Weighted cluster bounds for the mass-imbalanced Hubbard model on the diamond chain at n = 1

Spin-½ electrons move on an infinite one-dimensional lattice with sites A, B and C in each cell. Each cell's bonds, with the far end's cell offset in brackets, are A–B, A–C, B–A(1), C–A(1). Coordination numbers are 4 for A, and 2 for B and C.

  H = Σ_bonds [−t↑ T↑_ij − t↓ T↓_ij] + Σ_sites (U/2) q_i²,

with T↑_ij = c†_i↑ c_j↑ + h.c., T↓_ij = c†_i↓ c_j↓ + h.c. and q_i = n_i − 1. Here t↑ = 1, t↓ = 0.8 and U = 12. There is n = 1 electron per site, with any magnetization, and e is the ground-state energy per site. How well do clusters of 2 to 8 sites bound e from below?

Bounds are rounded outwards (lower ones down, upper ones up), and levels are rounded down unless marked “about”. Unless stated otherwise, gaps and percentages come from the printed numbers.

Single bonds. Sharing each site's terms equally among its bonds writes H as a sum of two-site operators h.
  4 per cell (1 = A, 2 = B): h = −T↑_12 − 0.8 T↓_12 + 1.5 q_1² + 3 q_2². With N = 0 to 4 electrons the lowest levels are 4.5, 1, 2.25 − 0.45√41 ≥ −0.6315, 1 and 4.5.
The minima add, so e ≥ 4 × (−0.6315)/3 = −0.8420.

Upper bounds come from trial states. Uncorrelated sites, filled at random so as to minimize just the on-site terms, have energy 0. A Hartree–Fock state (local spins up to 0.49, a net spin of 0.17 per site) gives e ≤ −0.1787. Matrix-product states of bond dimension 16 and 40 give e ≤ −0.2133 and −0.2135, the last with Sᶻ = 1/2 per cell. A gap is the distance from a lower bound to −0.2135, relative to the energy 0.2135 gained over the uncorrelated sites.

Anderson's clusters. Averaging a ground state over the lattice's symmetries keeps its energy and gives equivalent terms equal means. The equivalent sites are B ~ C. So if a cluster operator h has the same total coefficient, for each type of term, as one cell of H − μ Σ q_i, then 3e = ⟨h⟩, which is at least the lowest level λ of h over all sectors of particle number and Sᶻ. Each bound has its own best μ, and a cluster's means refer to a mixture of the lowest states of h with the right density. The table gives the lower bound on e when each total is shared equally, and when the shares are optimized. Sites are named by position, so B1 is site B of cell 1.
row | sites | shape | bonds | largest sector | equal weights | optimized | gap | seconds
(a) | A0 B0 C0 | path | 2 | 9 | −0.4985 | −0.4985 | 133% | <0.1
(b) | A0 B0 A1 | path | 2 | 9 | −0.4219 | −0.4219 | 98% | <0.1
(c) | A0 B0 C0 A1 | 4-ring | 4 | 36 | −0.3304 | −0.3304 | 55% | <0.1
(d) | A0 B0 C0 A1 B1 | 4-ring, one dangling site | 5 | 100 | −0.3175 | −0.2727 | 28% | 0.3
(e) | A0 B0 C0 A1 B1 C1 | 4-ring, two dangling sites | 6 | 400 | −0.2967 | −0.2342 | 9.7% | 0.7
(f) | A0 B0 C0 A1 B1 C1 A2 | two 4-rings | 8 | 1225 | −0.2738 | −0.2237 | 4.8% | 2
(g) | A0 B0 C0 A1 B1 C1 A2 B2 | two 4-rings, one dangling site | 9 | 4900 | −0.2704 | −0.2237 | 4.8% | 12
Optimized, (e) with 6 sites beats every equal-weight row.

Number the sites as listed, from 1. Row (d) has bonds 12 13 24 34 45. Its optimized weights, at μ = 0, round to
  h = −0.85(T↓_12 + T↓_13)/2 − 1.8(T↓_24 + T↓_34)/2 − 0.55 T↓_45 − 1.09(T↑_12 + T↑_13)/2 − 2.26(T↑_24 + T↑_34)/2 − 0.65 T↑_45 − 0.12 q_1² + 6.12 q_4² + 11.59(q_2² + q_3²)/2 + 0.41 q_5².
With 0, 1, 2, … electrons the lowest levels are about 18.00, 10.37, 4.41, −0.37, −0.818, −0.818, −0.818, −0.37, 4.41, 10.37, 18.00. The proved minimum gives e ≥ −0.8184/3 = −0.2728. A separate certificate, not shown, has less rounded coefficients, and its own minimum over all particle numbers gives −0.2727.

Row (e) has bonds 12 13 24 34 45 46. Its optimized weights, at μ = 0, round to
  h = −0.71(T↓_12 + T↓_13)/2 − 1.57(T↓_24 + T↓_34)/2 − 0.92(T↓_45 + T↓_46)/2 − 0.88(T↑_12 + T↑_13)/2 − 1.99(T↑_24 + T↑_34)/2 − 1.13(T↑_45 + T↑_46)/2 − 0.08 q_1² + 6.08 q_4² + 11.08(q_2² + q_3²)/2 + 0.92(q_5² + q_6²)/2.
The levels are about 18.00, 10.68, 5.01, 0.28, −0.27, −0.699, −0.702, −0.699, −0.27, 0.28, 5.01, 10.68, 18.00. The proved minimum gives e ≥ −0.7025/3 ≥ −0.2342.

Row (f) has bonds 12 13 24 34 45 46 57 67. In its certificate, at μ = 0, h is the sum over rows of the coefficient times the average of the operators.
operators | equal share | mean at equal shares (uncertified) | optimized coefficient, rounded
T↑_ij, total −4:
  T↑_12, T↑_13, T↑_57, T↑_67 | 1/2 | 0.24 | −0.94
  T↑_24, T↑_34, T↑_45, T↑_46 | 1/2 | 0.20 | −3.06
T↓_ij, total −3.2:
  T↓_12, T↓_13, T↓_57, T↓_67 | 1/2 | 0.24 | −0.76
  T↓_24, T↓_34, T↓_45, T↓_46 | 1/2 | 0.19 | −2.44
q_i² on A, total 6:
  q_1², q_7² | 2/3 | 0.04 | −0.08
  q_4² | 1/3 | 0.06 | 6.08
The terms that leave no choice add 12(q_2² + q_3² + q_5² + q_6²)/4.
The levels are about 18.00, 11.29, 7.76, 4.84, 1.95, −0.666, −0.672, −0.671, −0.672, −0.666, 1.95, 4.84, 7.76, 11.29, 18.00. The proved minimum gives e ≥ −0.6724/3 ≥ −0.2242. A separate certificate with less rounded coefficients gives −0.2237. Equal weights let ⟨T↓_12⟩ exceed ⟨T↓_24⟩ by 0.05, and the optimum brings both to about 0.18.

Reweighting (f) gains 0.0501, or 83% of its gap at equal weights. By the unrounded bounds of separate runs, reweighting only q_i² gives 6% of that gain, only T↓_ij gives 5%, only T↑_ij gives 5% and only q_i gives under 1%. Reweighting all but q_i² gives 6%, all but T↓_ij gives 70%, all but T↑_ij gives 56% and all but q_i gives over 99%.

The gap 0.0102 of (f) splits among the terms of H by the difference of their uncertified means:
term | coefficient per site | mean in the bound | in the best trial state | part of the gap
T↑_ij | −4/3 | 0.18418 | 0.17657 | 0.01015
T↓_ij | −16/15 | 0.17708 | 0.16533 | 0.01253
q_i² on A | 2 | 0.05206 | 0.04867 | −0.00678
q_i² on B and C | 4 | 0.02666 | 0.02523 | −0.00572
These approximate parts add up to 0.01018.

Result: −0.2237 ≤ e ≤ −0.2135, a gap of 4.8%. The lower bound comes from the separate certificate for row (f). The best mean-field energy found, −0.1787, is too high by 0.0348 to 0.0450.